Zero-point isotope shift between ¹²⁸Te¹⁶O and ¹³⁰Te¹⁶O

The ³Σ⁻ state of ¹²⁸Te¹⁶O, not rotating and with electron spin ignored, is modelled in cm⁻¹ on the whole line by

H = −3.841784 d²/dx² + V, V = 43360y² + 1100y³ + 3200y⁴ − 900y⁵, y = 1 − e⁻ˣ < 1.

Here x = 1.8(r − 1.829) for a bond length r in Å, and the reduced mass 14.21702 u gives the kinetic coefficient K = 3.841784. V was fitted to B3LYP/def2-TZVPP energies from 1.64 to 2.13 Å (rms error 3 cm⁻¹ about its unrounded minimum) and made to keep a single well outside that range; the rounded numbers define H.

For ¹³⁰Te¹⁶O (reduced mass 14.24142 u) V is the same and K = 3.835202. With E(K) the lowest eigenvalue, bound Δ = E(3.841784) − E(3.835202), and the rms spread of r in ¹²⁸Te¹⁶O. All claims are about this model, not about experiment.

Bounds, including derived ones and any figure marked "at least", are rounded outwards (lower ones down, upper ones up). Percentages of Δ come from the printed bounds, and ⟨V⟩ is the printed upper bound less the kinetic energy.

Sturm's theorem gives V ≥ 43307(y + 7×10⁻⁵)² − 0.11, a Morse curve, so at each K used below

E(K) ≥ 1.00007√(43307K) − K/4 − 0.11.

This is 406.850 for ¹²⁸Te¹⁶O and 406.502 for ¹³⁰Te¹⁶O. The state exp(−px − be⁻ˣ) has kinetic energy Kp/2. For ¹²⁸Te¹⁶O, p = 105.82 and b = 106.3 give 203.268791 and ⟨V⟩ ≈ 204.147947, so E ≤ 407.416738, with energy variance 0.7125. For ¹³⁰Te¹⁶O, p = 105.92 and b = 106.4 give 203.112298 and ⟨V⟩ ≈ 203.955893, so E ≤ 407.068191, with energy variance 0.6968. From V ≥ 43400(y + 0.0003)² − 2, the next levels are at least 1214.7 and 1213.6. Temple's inequality subtracts 0.7125/807.28 and 0.6968/806.53, leaving the lower bounds 407.415854 and 407.067326.

Subtracting gives −0.3 ≤ Δ ≤ 1.0 with the Morse bound, which does not even fix the sign. But H is linear in K, so E(K) is concave, and the slope Δ/0.006582 lies between those of chords reaching a distance h further out on either side, to fictitious masses. Errors in E are then multiplied by 0.006582/h, while curvature costs more as h grows. With h = 0.6, the Morse formula gives E(4.441784) ≥ 437.399 and E(3.235202) ≥ 373.415, so

(437.399 − 407.416738)/0.6 ≤ Δ/0.006582 ≤ (407.068191 − 373.415)/0.6, or 0.328 ≤ Δ ≤ 0.370.

The table repeats this with three grades of bound on E, each also calculated at the fictitious masses. The last multiplies the trial state by a sextic in y (6 ms per mass), which gives [407.4164114, 407.4164115] and [407.0678767, 407.0678768] for the two real ones.

Δ from | Morse | Temple | Temple, 7 functions
subtraction | [−0.3, 1.0] | [0.3476, 0.3495] | [0.3485346, 0.3485348]
h = 2 | [0.30, 0.42] | [0.31, 0.42] | [0.31, 0.42]
h = 0.6 | [0.328, 0.370] | [0.335, 0.364] | [0.335, 0.364]
h = 0.2 | [0.324, 0.372] | [0.3439, 0.3534] | [0.3439, 0.3534]
h = 0.04 | [0.25, 0.45] | [0.3473, 0.3498] | [0.3474, 0.3497]
h = 0.008 | [−0.12, 0.82] | [0.3474, 0.3496] | [0.34820, 0.34887]

With the Morse bound, chords at h = 0.6 narrow the width from 373% of Δ to 12%. With Temple's, subtraction (0.55% of Δ) beats the best chords (0.63%, at h = 0.008). With 7 functions, subtraction (5.7×10⁻⁵% of Δ) beats the best chords (0.19%, at h = 0.008). The table's best ends give 0.3485346 ≤ Δ ≤ 0.3485348 cm⁻¹. The harmonic rule √43360·(√3.841784 − √3.835202) = 0.349778 is too high by at least 0.0012; less the Morse term 0.006582/4 it is 0.348133, too low by at least 0.00040.

The slope dE/dK is ⟨−d²/dx²⟩. Chords to K = 3.841784 ± 0.004, with 11 functions, put it between 52.916 and 52.944, so Heisenberg's inequality gives Var x ≥ 1/(4·52.944). In the other direction, the sum rule Σₙ(Eₙ − E₀)|x₀ₙ|² = 3.841784 gives Var x ≤ 3.841784/(E₁ − E₀). From V ≥ 43400(y + 0.0003)² − 2, E₂ ≥ 2016, and Lehmann's method with 10 functions proves E₁ − E₀ ≥ 809.72. Dividing by the scale 1.8 Å⁻¹, the rms spread of r in ¹²⁸Te¹⁶O lies in [3.8175, 3.8268] pm. A grid solution has 3.8224 pm, with 0.45% of the sum rule beyond n = 1 (both uncertified). The harmonic value 3.81130 pm is too low by at least 0.0061 pm.

Gaps and ratios use the printed bounds unless stated. Intermediate decimals and uncertified values are each rounded from full precision, but the Morse term is subtracted from the harmonic rule as printed.